Quantum Max Cut on a graph with 13 vertices and 25 edges

On 13 qubits, hᵢⱼ = (1 − SWAPᵢⱼ)/2 projects on a singlet. Bound the top eigenvalue λ of Σ hᵢⱼ over the 25 edges 1–2, 1–5, 1–7, 2–3, 2–9, 2–10, 3–4, 3–10, 3–11, 4–5, 4–7, 5–6, 5–8, 5–13, 6–7, 6–11, 7–8, 7–13, 8–9, 9–10, 9–12, 10–11, 10–12, 11–12, 12–13.

Bounds are rounded outwards (lower ones down, upper ones up). Percentages come from the printed bounds, and the share of λ that the matching achieves is rounded down.

Any state's score bounds λ from below. A maximum cut, {1,3,4,6,8,10,12,13} | {2,5,7,9,11}, misses 2–9, 3–4, 3–10, 10–12, 12–13, and scores 20/2 as a product state. Singlets on the matching 2–10, 3–4, 5–13, 6–11, 7–8, 9–12 leave 1/4 on the other edges, and score 6 + 19/4 = 10.75.

From above, a star of d edges has Σh ≤ (d+1)/2, so the positive parts of 2⟨h⟩ − 1 form a fractional matching. Its dual, yᵢ + yⱼ ≥ 1 with y = 1/2 on every vertex, gives λ ≤ (25 + 6.5)/2 = 15.75.

Squares of Hermitian operators are nonnegative, and expand by h² = h and {hᵢⱼ, hᵢₖ} = (hᵢⱼ + hᵢₖ − hⱼₖ)/2. Images are under the 20 symmetries generated by (3 9)(4 8)(6 13)(11 12), (5 7) and (1 4)(2 3)(6 8)(9 11).
  (5 − 3h₁,₂ − 2(h₁,₅ + h₁,₇))² = 25 − 15h₁,₂ − 11(h₁,₅ + h₁,₇) − 3(h₂,₅ + h₂,₇) − 2h₅,₇, weight 3, 5 images
  (5 − 2(h₁,₂ + h₂,₃ + h₂,₉) − 3h₂,₁₀)² = 25 − 9(h₁,₂ + h₂,₃ + h₂,₉) − 12h₂,₁₀ − 2(h₁,₃ + h₁,₉ + h₃,₉) − 3(h₁,₁₀ + h₃,₁₀ + h₉,₁₀), weight 5, 5 images
  (3 − (h₁,₅ + h₄,₅ + h₅,₆ + h₅,₈ + h₅,₁₃))² = 9 − 3(h₁,₅ + h₄,₅ + h₅,₆ + h₅,₈ + h₅,₁₃) − 0.5(h₁,₄ + h₁,₆ + h₁,₈ + h₁,₁₃ + h₄,₆ + h₄,₈ + h₄,₁₃ + h₆,₈ + h₆,₁₃ + h₈,₁₃), weight 19, 2 images
The weighted sum is ≥ 0, with constant 5×3×25 + 5×5×25 + 2×19×9 = 1342. Dropping non-edges, each coefficient of −h should reach 90:
  1–2, 3–4, 6–11, 8–9, 12–13: 3×15 + 5×9 = 90
  10 edges like 1–5: 3×11 + 19×3 = 90
  2–3, 2–9, 3–11, 9–12, 11–12: 2×5×9 = 90
  2–10, 3–10, 9–10, 10–11, 10–12: 5×12 + 2×5×3 = 90
So λ ≤ 1342/90 < 14.9112.

Diagonalization certifies 13.0718 ≤ λ ≤ 13.0719. Measured from the lower end, the stars are 20% off and these squares 14%. At level k of a hierarchy, a semidefinite program finds the best sum of squares of degree-k polynomials in Paulis or swaps:
  Pauli level 1 (13 moments): λ ≤ 19.3859, 48% off
  swap level 1 (202 moments): λ ≤ 13.7541, 5.2% off
  Pauli level 2 (202 moments, 0.2 s): λ ≤ 13.4160, 2.6% off

Uncertified ⟨h⟩ at swap level 1 (in brackets, one of several top eigenstates, symmetrized), for one edge of each symmetry class: 0.72 (0.61) on 1–2, 0.56 (0.56) on 1–5, 0.44 (0.42) on 2–3, 0.47 (0.45) on 2–10. The relaxation puts 24.192 on the 78 pairs within {1…13}, where a total spin ≥ 1/2 allows (13 − 1)(13 + 3)/8 = 24. That constraint alone gives 13.7328, closing 3% of the gap.

Total spin 13/2 scores 0. For each lower total spin S, the top eigenvalue, and its bound from swap level 1 with ⟨hS²⟩ = S(S+1)⟨h⟩ imposed:
  S = 11/2, irrep [12,1], dimension 13 − 1 = 12: x/2 ≈ 3.712, where x³ − 15x² + 65x − 65 = 0; bound 3.726
  S = 9/2, irrep [11,2], dimension 78 − 13 = 65: 6.846; bound 7.091
  S = 7/2, irrep [10,3], dimension 286 − 78 = 208: 9.436; bound 9.739
  S = 5/2, irrep [9,4], dimension 715 − 286 = 429: 11.350; bound 11.732
  S = 3/2, irrep [8,5], dimension 1287 − 715 = 572: 12.712; bound 13.096
  S = 1/2, irrep [7,6], dimension 1716 − 1287 = 429: 13.072; bound 13.728
Only S = 1/2 and 3/2 have bounds reaching λ.

By the printed squares alone, the matching achieves 10.75/14.9112 ≥ 72.0% of λ.